Pairing of 20 active spin-½ atoms in shells of a 2:1 prolate trap: quasi-spin bounds

Above one frozen level, the model keeps four levels at ε = 0, 1, 2, 3 (in model units), with room for 1, 3, 3, 6 time-reversed pairs. Of the 20 spin-½ atoms, one in level 3 and one in level 4 stay unpaired (seniority 2), and their fixed energy 5 is left out. With p_j pairs in level j, and S₊ = Σ S_j₊ creating a pair in any state,
H = 2 p₂ + 4 p₃ + 6 p₄ − G S₊S₋, G = 0.8.
Bound the lowest energy E in this sector.

Bounds are rounded outwards (lower ones down, upper ones up), and the terms that go into them to the safe side. Gaps come from the printed numbers, unless stated otherwise.

Blocking leaves Ω = 1, 3, 2, 5 places for 9 pairs. The levels are quasi-spins 1/2, 3/2, 1, 5/2, with S_j₊S_j₋ = p_j(Ω_j − p_j + 1). The Fermi sea p = (1, 3, 2, 3) gives E ≤ 32 − 0.8·(1·1 + 3·1 + 2·1 + 3·3) = 20. The total quasi-spin is ≤ 11/2, so its Casimir gives S₊S₋ ≤ 9·3 = 27 and E ≥ 32 − 0.8·27 = 10.4. The state φ that attains 27 fills each level to 9/11, and has energy (9/11)·44 − 21.6 ≤ 14.40.

Hole pairs as bosons. The full levels have Σ 2ε_jΩ_j = 44, and S₊S₋ = S₋S₊ + 7. Since Ω_j − p_j ≥ S_j₋S_j₊/Ω_j, Cauchy–Schwarz shows that each of the 2 missing pairs takes away at most z, for any z > 6 with G Σ Ω_j/(z − 2ε_j) ≤ 1. At z = 13.237 that sum is 0.8·(1/13.237 + 3/11.237 + 2/9.237 + 5/7.237) < 1, so E ≥ 44 − 5.6 − 2·13.237 ≥ 11.92.

Schur complement. The state φ draws 9 of 11 places without replacement, so its energy variance is (9·2/10)·[224/11 − (44/11)²] ≤ 7.855. Orthogonal to φ the quasi-spin is ≤ 9/2, so S₊S₋ ≤ 8·2 and H ≥ 32 − 0.8·16 = 19.2. The lower root of (14.4 − E)(19.2 − E) = 7.855 gives E ≥ 13.110.

Two-level pieces. Write H as a sum of three pieces, each with one step of the spectrum and a share of G, so that E is at least the sum of their minima. With q pairs above level k, a piece is tridiagonal in q, for two quasi-spins that Perron–Frobenius makes maximal.
k | piece | quasi-spins | q | lowest ≥
1 | 2 q − 0.08 S₊S₋ | 1/2, 5 | 8 to 9 | 13.955
2 | 2 q − 0.328 S₊S₋ | 2, 7/2 | 5 to 7 | 2.200
3 | 2 q − 0.392 S₊S₋ | 3, 5/2 | 3 to 5 | −2.817
Piece 1 has diagonal (14, 16.56) and off-diagonal −0.08·(√18). Shifted by −13.955, its pivots are 0.0450, 0.045 > 0.
Piece 2 has diagonal (3.768, 6.096, 9.736) and off-diagonal −0.328·(√48, √42). Shifted by −2.200, its pivots are 1.57, 0.603, 0.038 > 0.
Piece 3 has diagonal (0.12, 0.944, 3.336) and off-diagonal −0.392·(√48, √50). Shifted by 2.817, its pivots are 2.94, 1.25, 0.0047 > 0.
Summing all three, E ≥ 13.338.

Barta. No off-diagonal element of H is positive, so E is at least the least local energy Hψ/ψ of any ψ > 0. With the amplitude Π x_j^p_j on each placement of the 9 pairs, Hψ/ψ = Σ 2ε_j p_j − G[9 + (Σ p_j/x_j)(Σ (Ω_j − p_j) x_j)]. For x = 1, 0.8475, 0.6966, 0.5458, the five lowest of the 9 fillings p and the highest are
(1, 3, 2, 3): 32 − 0.8·(9 + 12.9075·1.0916) ≥ 13.528
(1, 1, 2, 5): 40 − 0.8·(9 + 14.2119·1.695) ≥ 13.528
(0, 2, 2, 5): 42 − 0.8·(9 + 14.3919·1.8475) ≥ 13.528
(1, 3, 0, 5): 36 − 0.8·(9 + 13.7007·1.3932) ≥ 13.529
(1, 2, 1, 5): 38 − 0.8·(9 + 13.9563·1.5441) ≥ 13.560
(0, 3, 2, 4): 38 − 0.8·(9 + 13.73961·1.5458) ≥ 13.809
So E ≥ 13.528.

The projected BCS state (S₁₊ + 0.84 S₂₊ + 0.69 S₃₊ + 0.54 S₄₊)⁹|blocked⟩/9! has a squared norm of about 0.0531, the t⁹ coefficient of (1 + t) (1 + 0.7056 t)³ (1 + 0.4761 t)² (1 + 0.2916 t)⁵. It has ⟨p⟩ ≈ 0.919, 2.66, 1.67, 3.74 and, from unrounded values, Σ 2ε_j⟨p_j⟩ ≤ 34.48927 and ⟨S₊S₋⟩ ≥ 26.11923, so E ≤ 34.48927 − 0.8·26.11923 ≤ 13.5939. Barta's least and greatest local energies Hψ/ψ for a converged ψ > 0 (9 components, 10 ms) give 13.5935 ≤ E ≤ 13.5936, with ⟨p⟩ ≈ 0.919, 2.66, 1.67, 3.74. That upper bound is a gain of 6.4064 on the sea, of which this projected state misses 0.0047%.

The column G = 0.8 gives the gap from each lower bound above to 13.5936, as a share of that gain. The other two use their own gains, and retuned, unrounded bounds.
method | G = 0.2 | G = 0.8 | G = 3.2 | time
Casimir | 276% | 50% | 11% | <1 ms
bosons | 72% | 26% | 11% | 70 ms
Schur | 252% | 7.5% | 0.092% | <1 ms
two-level pieces | 30% | 4.0% | 0.27% | 20 ms
Barta | 9.4% | 1.0% | 0.062% | 10 ms